A lower bound worked in full for 1,2-azaborine (C₄H₆BN), (4e, 4o)

The model geometry is planar Cs, with these bond lengths in Å: B–N 1.42; B–C4 1.51; C1–N 1.35; C1–C2 1.36; C2–C3 1.41; C3–C4 1.36; B–H1 1.17; N–H2 1.01; C1–H3 1.08; C2–H4 1.08; C3–H5 1.08; C4–H6 1.08. Angles: C4–B–N 115°, C1–N–B 123°, C3–C4–B 119°, H1–B–N 119°, H2–N–B 121°, H6–C4–B 123°, H3–C1–N 118°, H5–C3–C4 121°, H4–C2–C1 120°. H is the Coulomb Hamiltonian of 4 electrons in the 4 natural orbitals of a ¹A′ CASSCF/6-31G solution, with 19 inner orbitals (17 a′, 2 a″) kept full.

Orbitals (Cs labels; main atomic weights):
1 (a′): σ(C1–C2); C2 2p 38%, C1 2p 37%
2 (a″): π(C1–C2); C2 2p 50%, C1 2p 41%
3 (a″): π*(C1–C2); C1 2p 48%, C2 2p 40%
4 (a′): σ*(C1–C2); C2 2p 28%, C1 2p 25%, C1 2s 23%

With E_pq = Σ_σ a†_pσ a_qσ, and leaving out the constant energy of the nuclei and inner orbitals, H = Σ h_pq E_pq + ½ Σ (pq|rs)(E_pq E_rs − δ_qr E_ps). The integrals below, rounded to whole millihartrees (mEh), define this finite model, whose lower bounds say nothing about the continuum. Those not related to them by permutation symmetry are zero.
h₁₁ = −2385, h₂₂ = −1707, h₃₃ = −1448, h₄₄ = −1271, h₁₄ = −7, h₂₃ = −10
(11|11) = 716, (22|22) = 422, (33|33) = 485, (44|44) = 692, (11|22) = 482, (11|33) = 502, (11|44) = 680, (22|33) = 439, (22|44) = 487, (33|44) = 525
(12|12) = 47, (13|13) = 19, (14|14) = 154, (23|23) = 128, (24|24) = 28, (34|34) = 45
(11|14) = −7, (11|23) = −5, (12|13) = −4, (12|24) = 1, (12|34) = 41, (13|24) = 22, (13|34) = −5, (14|22) = 8, (14|23) = 110, (14|33) = −12, (14|44) = −1, (22|23) = 11, (23|33) = −13

Enclose its lowest singlet energy E by a trial state and a certificate short enough to check.

Energy bounds are rounded outwards (lower ones down, upper ones up), and floors on eigenvalues are rounded down. Gaps come from the printed energies.

The determinant Φ with occupations |2200⟩ has E₀ = 2h₁₁ + 2h₂₂ + (11|11) + (22|22) + 4(11|22) − 2(12|12) = −5212. These orthogonal functions have its spin:
E₃₂E₄₁Φ, with squared norm 4 and coupling to Φ −2(13|24) + 4(14|23) = 396
E₃₂²Φ/2, with coupling to Φ (23|23) = 128, lies −2h₂₂ + 2h₃₃ − (22|22) + (33|33) − 4(11|22) + 4(11|33) + 2(12|12) − 2(13|13) = 717 above it
E₄₁²Φ/2, with coupling to Φ (14|14) = 154
E₃₁²E₄₂²Φ/4, with coupling to Φ 0
On Φ and these, H − E₀ has the lower triangle [0; 396, 6914; 128, 358, 717; 154, 358, 0, 2262; 0, 396, 154, 128, 2961]. The coefficients 1, −0.05, −0.15, −0.06, 0.02 give E ≤ −5212 − 48.2401/1.0365 ≤ −5258.54. Full CI, which is numerically exact, gives E ≤ −5261.077, so the correlation energy E₀ − E is 49.077 mEh.

On 4 electrons, H is a sum over pairs of K = (h + h′)/3 + v, where h and h′ act on the pair's two electrons and v is their repulsion. A singlet has on average 3 singlet and 3 triplet pairs. Each costs at least K's lowest eigenvalue for its spin (the D condition). The normalized pair 11 has 2×(−2385)/3 + 716 = −874.0, and 12 has (−2385 − 1707)/3 + 482 ± 47. Here are K's blocks, as rounded lower triangles, each with a floor on its eigenvalues that was proved by exact elimination.
Singlet 11, 14, 22, 23, 33, 44: [−874.0; −13.2, −384.7; 47.0, 1.4, −716.0; −5.7, 63.0, 10.8, −484.7; 19.0, −7.1, 128.0, −23.1, −480.3; 154.0, −4.7, 28.0, 0, 45.0, −155.3] ≥ −915.1
Singlet 12, 13, 24, 34: [−835.0; −12.3, −756.7; 6.7, 151.0, −477.7; 132.0, −19.3, −3.3, −336.3] ≥ −869.9
Triplet 12, 13, 24, 34: [−929.0; −4.3, −794.7; −4.7, −69.0, −533.7; −88.0, 9.3, −3.3, −426.3] ≥ −944.2
Triplet 14, 23: [−692.7; 19.0, −740.7] ≥ −747.4
So E ≥ −3×915.1 − 3×944.2 = −5577.9, a gap of 646% of the correlation energy.

Holes give the Q condition. The full shell has the Fock elements F₁₁ = −2385 + 716 + 2×482 − 47 + 2×502 − 19 + 2×680 − 154 = 1439, F₂₂ = −1707 + 422 + 2×482 − 47 + 2×439 − 128 + 2×487 − 28 = 1328, F₃₃ = −1448 + 485 + 2×502 − 19 + 2×439 − 128 + 2×525 − 45 = 1777, F₄₄ = −1271 + 692 + 2×680 − 154 + 2×487 − 28 + 2×525 − 45 = 2578, F₁₄ = −19 and F₂₃ = −18, and the energy tr(h + F) = 311. Its 4 holes have −F for h and the same repulsion, and form 3 singlet and 3 triplet pairs.
Singlet 11, 14, 22, 23, 33, 44: [−243.3; −0.9, −505.0; 47.0, 1.4, −463.3; −5.7, 63.0, 24.0, −468.0; 19.0, −7.1, 128.0, −9.9, −699.7; 154.0, 7.5, 28.0, 0, 45.0, −1026.7] ≥ −1060.7
Singlet 12, 13, 24, 34: [−393.3; −3.0, −551.0; 15.3, 151.0, −787.0; 132.0, −10.7, 6.0, −881.7] ≥ −916.0
Triplet 12, 13, 24, 34: [−487.3; 5.0, −589.0; −13.3, −69.0, −843.0; −88.0, 0.7, 6.0, −971.7] ≥ −987.4
Triplet 14, 23: [−813.0; 19.0, −724.0] ≥ −816.9
So E ≥ 311 − 3×1060.7 − 3×987.4 = −5833.3, a gap of 1166%.

Subtracting squares first does better. Let γ_pq = ⟨E_pq⟩ and Γ_pq,rs = Σ_στ ⟨a†_pσ a†_qτ a_sτ a_rσ⟩ = Γ_qp,sr = Γ_rs,pq in a real state, so that ⟨H⟩ = Σ h_pq γ_pq + ½ Σ (pr|qs) Γ_pq,rs. ‖B‖² is ⟨B†B⟩ summed over any spin components, P†_pq = a†_p↑a†_q↓ + a†_q↑a†_p↓ (one term if p = q), T†_pq creates a normalized triplet pair, and σ_pq = a†_p σ a_q with Pauli's matrices.
s₁ = ‖T†₁₄‖² = 3 − 1.5γ₁₁ − 1.5γ₄₄ + 0.5Γ₁₄,₁₄ − 0.5Γ₁₄,₄₁
s₂ = ‖E₁₄ + 0.35E₂₃ + 0.15E₃₂ + 0.1E₄₁‖² = 0.01γ₁₁ + 0.0225γ₂₂ + 0.1225γ₃₃ + γ₄₄ + 1.01Γ₁₄,₄₁ + 0.145Γ₂₃,₃₂ + 0.2Γ₁₁,₄₄ + 0.37Γ₁₂,₄₃ + 0.73Γ₁₃,₄₂ + 0.105Γ₂₂,₃₃
s₃ = ‖P†₁₁ + 0.34P†₂₂ + 0.08P†₃₃ + 0.08P†₄₄‖² = 1.1284 − γ₁₁ − 0.1156γ₂₂ − 0.0064γ₃₃ − 0.0064γ₄₄ + 0.5Γ₁₁,₁₁ + 0.0578Γ₂₂,₂₂ + 0.0032Γ₃₃,₃₃ + 0.0032Γ₄₄,₄₄ + 0.34Γ₁₁,₂₂ + 0.08Γ₁₁,₃₃ + 0.08Γ₁₁,₄₄ + 0.0272Γ₂₂,₃₃ + 0.0272Γ₂₂,₄₄ + 0.0064Γ₃₃,₄₄
s₄ = ‖E₁₂ + 0.65E₄₃ + 0.02E₁₃‖² = γ₂₂ + 0.4229γ₃₃ + 0.04γ₂₃ + Γ₁₂,₂₁ + 0.0004Γ₁₃,₃₁ + 0.4225Γ₃₄,₄₃ + 0.04Γ₁₂,₃₁ + 1.3Γ₁₃,₂₄ + 0.026Γ₁₃,₃₄
s₅ = ‖σ₁₄ + 0.61σ₂₃ − 0.13σ₃₂ − 0.09σ₄₁‖² = 0.0243γ₁₁ + 0.0507γ₂₂ + 1.1163γ₃₃ + 3γ₄₄ − 2.0162Γ₁₄,₁₄ − 1.0081Γ₁₄,₄₁ − 0.778Γ₂₃,₂₃ − 0.389Γ₂₃,₃₂ + 0.54Γ₁₁,₄₄ + 0.7396Γ₁₂,₃₄ + 0.3698Γ₁₂,₄₃ − 2.4868Γ₁₃,₂₄ − 1.2434Γ₁₃,₄₂ + 0.4758Γ₂₂,₃₃
s₆ = ‖P†₁₁ − 0.68P†₁₄ + 0.53P†₂₂ + 0.46P†₂₃‖² = 2.6289 − 1.4624γ₁₁ − 0.4925γ₂₂ − 0.2116γ₃₃ − 0.4624γ₄₄ + 1.36γ₁₄ − 0.4876γ₂₃ + 0.5Γ₁₁,₁₁ + 0.4624Γ₁₄,₁₄ + 0.4624Γ₁₄,₄₁ + 0.14045Γ₂₂,₂₂ + 0.2116Γ₂₃,₂₃ + 0.2116Γ₂₃,₃₂ − 1.36Γ₁₁,₁₄ + 0.53Γ₁₁,₂₂ + 0.92Γ₁₁,₂₃ − 0.7208Γ₁₄,₂₂ − 0.6256Γ₁₄,₂₃ − 0.6256Γ₁₄,₃₂ + 0.4876Γ₂₂,₂₃
s₇ = ‖P†₂₃ + 0.55P†₁₄ + 0.53P†₂₂ − 0.37P†₁₁‖² = 3.0228 − 0.4394γ₁₁ − 1.2809γ₂₂ − γ₃₃ − 0.3025γ₄₄ + 0.407γ₁₄ − 1.06γ₂₃ + 0.06845Γ₁₁,₁₁ + 0.3025Γ₁₄,₁₄ + 0.3025Γ₁₄,₄₁ + 0.14045Γ₂₂,₂₂ + Γ₂₃,₂₃ + Γ₂₃,₃₂ − 0.407Γ₁₁,₁₄ − 0.1961Γ₁₁,₂₂ − 0.74Γ₁₁,₂₃ + 0.583Γ₁₄,₂₂ + 1.1Γ₁₄,₂₃ + 1.1Γ₁₄,₃₂ + 1.06Γ₂₂,₂₃
s₈ = ‖E₂₃ − 0.38E₁₄ + 0.11E₃₂ + 0.07E₄₁‖² = 0.0049γ₁₁ + 0.0121γ₂₂ + γ₃₃ + 0.1444γ₄₄ + 0.1493Γ₁₄,₄₁ + 1.0121Γ₂₃,₃₂ − 0.0532Γ₁₁,₄₄ + 0.0564Γ₁₂,₄₃ − 0.7446Γ₁₃,₄₂ + 0.22Γ₂₂,₃₃
s₉ = ‖P†₂₂ − 0.36P†₁₁ + 0.14P†₃₃ + 0.01P†₄₄‖² = 1.1493 − 0.1296γ₁₁ − γ₂₂ − 0.0196γ₃₃ − 0.0001γ₄₄ + 0.0648Γ₁₁,₁₁ + 0.5Γ₂₂,₂₂ + 0.0098Γ₃₃,₃₃ + 0.00005Γ₄₄,₄₄ − 0.36Γ₁₁,₂₂ − 0.0504Γ₁₁,₃₃ − 0.0036Γ₁₁,₄₄ + 0.14Γ₂₂,₃₃ + 0.01Γ₂₂,₄₄ + 0.0014Γ₃₃,₄₄
s₁₀ = ‖E₁₃ + 0.05E₄₃ − 0.05E₁₂‖² = 0.0025γ₂₂ + 1.0025γ₃₃ − 0.1γ₂₃ + 0.0025Γ₁₂,₂₁ + Γ₁₃,₃₁ + 0.0025Γ₃₄,₄₃ − 0.1Γ₁₂,₃₁ − 0.005Γ₁₃,₂₄ + 0.1Γ₁₃,₃₄

In ⟨H⟩ − 115.2s₁ − 467.5s₂ − 204s₃ − 128.2s₄ − 32s₅ − 12s₆ − 25s₇ − 101s₈ − 72s₉ − 98.3s₁₀, these coefficients change:
constant: −3×115.2 − 1.1284×204 − 2.6289×12 − 3.0228×25 − 1.1493×72 = −765.66
γ₁₁: −2385 + 1.5×115.2 − 0.01×467.5 + 204 − 0.0243×32 + 1.4624×12 + 0.4394×25 − 0.0049×101 + 0.1296×72 ≈ −1976.28
γ₂₂: −1707 − 0.0225×467.5 + 0.1156×204 − 128.2 − 0.0507×32 + 0.4925×12 + 1.2809×25 − 0.0121×101 + 72 − 0.0025×98.3 ≈ −1715.29
γ₃₃: −1448 − 0.1225×467.5 + 0.0064×204 − 0.4229×128.2 − 1.1163×32 + 0.2116×12 + 25 − 101 + 0.0196×72 − 1.0025×98.3 ≈ −1764.5
γ₄₄: −1271 + 1.5×115.2 − 467.5 + 0.0064×204 − 3×32 + 0.4624×12 + 0.3025×25 − 0.1444×101 + 0.0001×72 ≈ −1661.86
γ₁₄: −14 − 1.36×12 − 0.407×25 ≈ −40.5
γ₂₃: −20 − 0.04×128.2 + 0.4876×12 + 1.06×25 + 0.1×98.3 ≈ 17.05
Γ₁₁,₁₁: 358 − 0.5×204 − 0.5×12 − 0.06845×25 − 0.0648×72 ≈ 243.62
Γ₁₂,₂₁: 47 − 128.2 − 0.0025×98.3 ≈ −81.45
Γ₁₃,₃₁: 19 − 0.0004×128.2 − 98.3 ≈ −79.35
Γ₁₄,₁₄: 680 − 0.5×115.2 + 2.0162×32 − 0.4624×12 − 0.3025×25 ≈ 673.81
Γ₁₄,₄₁: 154 + 0.5×115.2 − 1.01×467.5 + 1.0081×32 − 0.4624×12 − 0.3025×25 − 0.1493×101 ≈ −256.51
Γ₂₂,₂₂: 211 − 0.0578×204 − 0.14045×12 − 0.14045×25 − 0.5×72 ≈ 158.01
Γ₂₃,₂₃: 439 + 0.778×32 − 0.2116×12 − 25 ≈ 436.36
Γ₂₃,₃₂: 128 − 0.145×467.5 + 0.389×32 − 0.2116×12 − 25 − 1.0121×101 ≈ −57.1
Γ₃₃,₃₃: 242.5 − 0.0032×204 − 0.0098×72 ≈ 241.14
Γ₃₄,₄₃: 45 − 0.4225×128.2 − 0.0025×98.3 ≈ −9.41
Γ₄₄,₄₄: 346 − 0.0032×204 − 0.00005×72 ≈ 345.34
Γ₁₁,₁₄: −14 + 1.36×12 + 0.407×25 ≈ 12.5
Γ₁₁,₂₂: 47 − 0.34×204 − 0.53×12 + 0.1961×25 + 0.36×72 ≈ 2.1
Γ₁₁,₂₃: −8 − 0.92×12 + 0.74×25 = −0.54
Γ₁₁,₃₃: 19 − 0.08×204 + 0.0504×72 ≈ 6.31
Γ₁₁,₄₄: 154 − 0.2×467.5 − 0.08×204 − 0.54×32 + 0.0532×101 + 0.0036×72 ≈ 32.53
Γ₁₂,₃₁: −8 − 0.04×128.2 + 0.1×98.3 ≈ −3.3
Γ₁₂,₃₄: 44 − 0.7396×32 ≈ 20.33
Γ₁₂,₄₃: 220 − 0.37×467.5 − 0.3698×32 − 0.0564×101 ≈ 29.5
Γ₁₃,₂₄: 82 − 1.3×128.2 + 2.4868×32 + 0.005×98.3 ≈ −4.59
Γ₁₃,₃₄: −10 − 0.026×128.2 − 0.1×98.3 ≈ −23.16
Γ₁₃,₄₂: 220 − 0.73×467.5 + 1.2434×32 + 0.7446×101 ≈ −6.28
Γ₁₄,₂₂: 2 + 0.7208×12 − 0.583×25 ≈ −3.93
Γ₁₄,₂₃: 82 + 0.6256×12 − 1.1×25 ≈ 62.01
Γ₁₄,₃₂: 44 + 0.6256×12 − 1.1×25 ≈ 24.01
Γ₂₂,₂₃: 22 − 0.4876×12 − 1.06×25 ≈ −10.35
Γ₂₂,₃₃: 128 − 0.105×467.5 − 0.0272×204 − 0.4758×32 − 0.22×101 − 0.14×72 ≈ 25.84
Γ₂₂,₄₄: 28 − 0.0272×204 − 0.01×72 ≈ 21.73
Γ₃₃,₄₄: 45 − 0.0064×204 − 0.0014×72 ≈ 43.59
Sharing each, unrounded, among its equal moments gives new integrals, and a new K.
Singlet 11, 14, 22, 23, 33, 44: [−830.28; −0.71, −795.41; 2.10, −2.78, −827.51; −0.38, 43.01, −3.30, −780.67; 6.31, −7.07, 25.84, −14.37, −694.05; 32.53, −10.96, 21.73, 0, 43.59, −417.22] ≥ −832.96
Singlet 12, 13, 24, 34: [−829.97; −3.81, −824.28; 2.25, −5.44, −610.72; 24.91, −30.33, 2.84, −626.53] ≥ −833.00
Triplet 12, 13, 24, 34: [−667.08; −0.51, −665.57; −0.25, 0.85, −666.72; −4.58, 7.17, 2.84, −607.71] ≥ −667.45
Triplet 14, 23: [−282.40; 19.00, −666.47] ≥ −667.42
So E ≥ −765.66 − 3×833.00 − 3×667.45 = −5267.01, a gap of 12%, and with the short trial state −5267.01 ≤ E ≤ −5258.54.

What each square buys, with the weights optimized afresh each time:
square | E ≥ with those up to it | E ≥ with all but it
s₁ | −5454.6 | −5350.8
s₂ | −5386.3 | −5373.5
s₃ | −5334.9 | −5318.0
s₄ | −5293.4 | −5311.8
s₅ | −5279.9 | −5274.6
s₆ | −5277.7 | −5273.8
s₇ | −5275.6 | −5274.9
s₈ | −5273.6 | −5271.8
s₉ | −5272.9 | −5272.9
s₁₀ | −5266.9 | −5272.9

A semidefinite program over all squares of aa, a†a† and a†a (DQG) certifies −5262.094 (a gap of 2.1%, in 0.02 s). Adding T1 and T2′, the sums of two squares of cubic operators whose three-electron terms cancel, gives −5261.093 (a gap of 0.033%, in 0.08 s).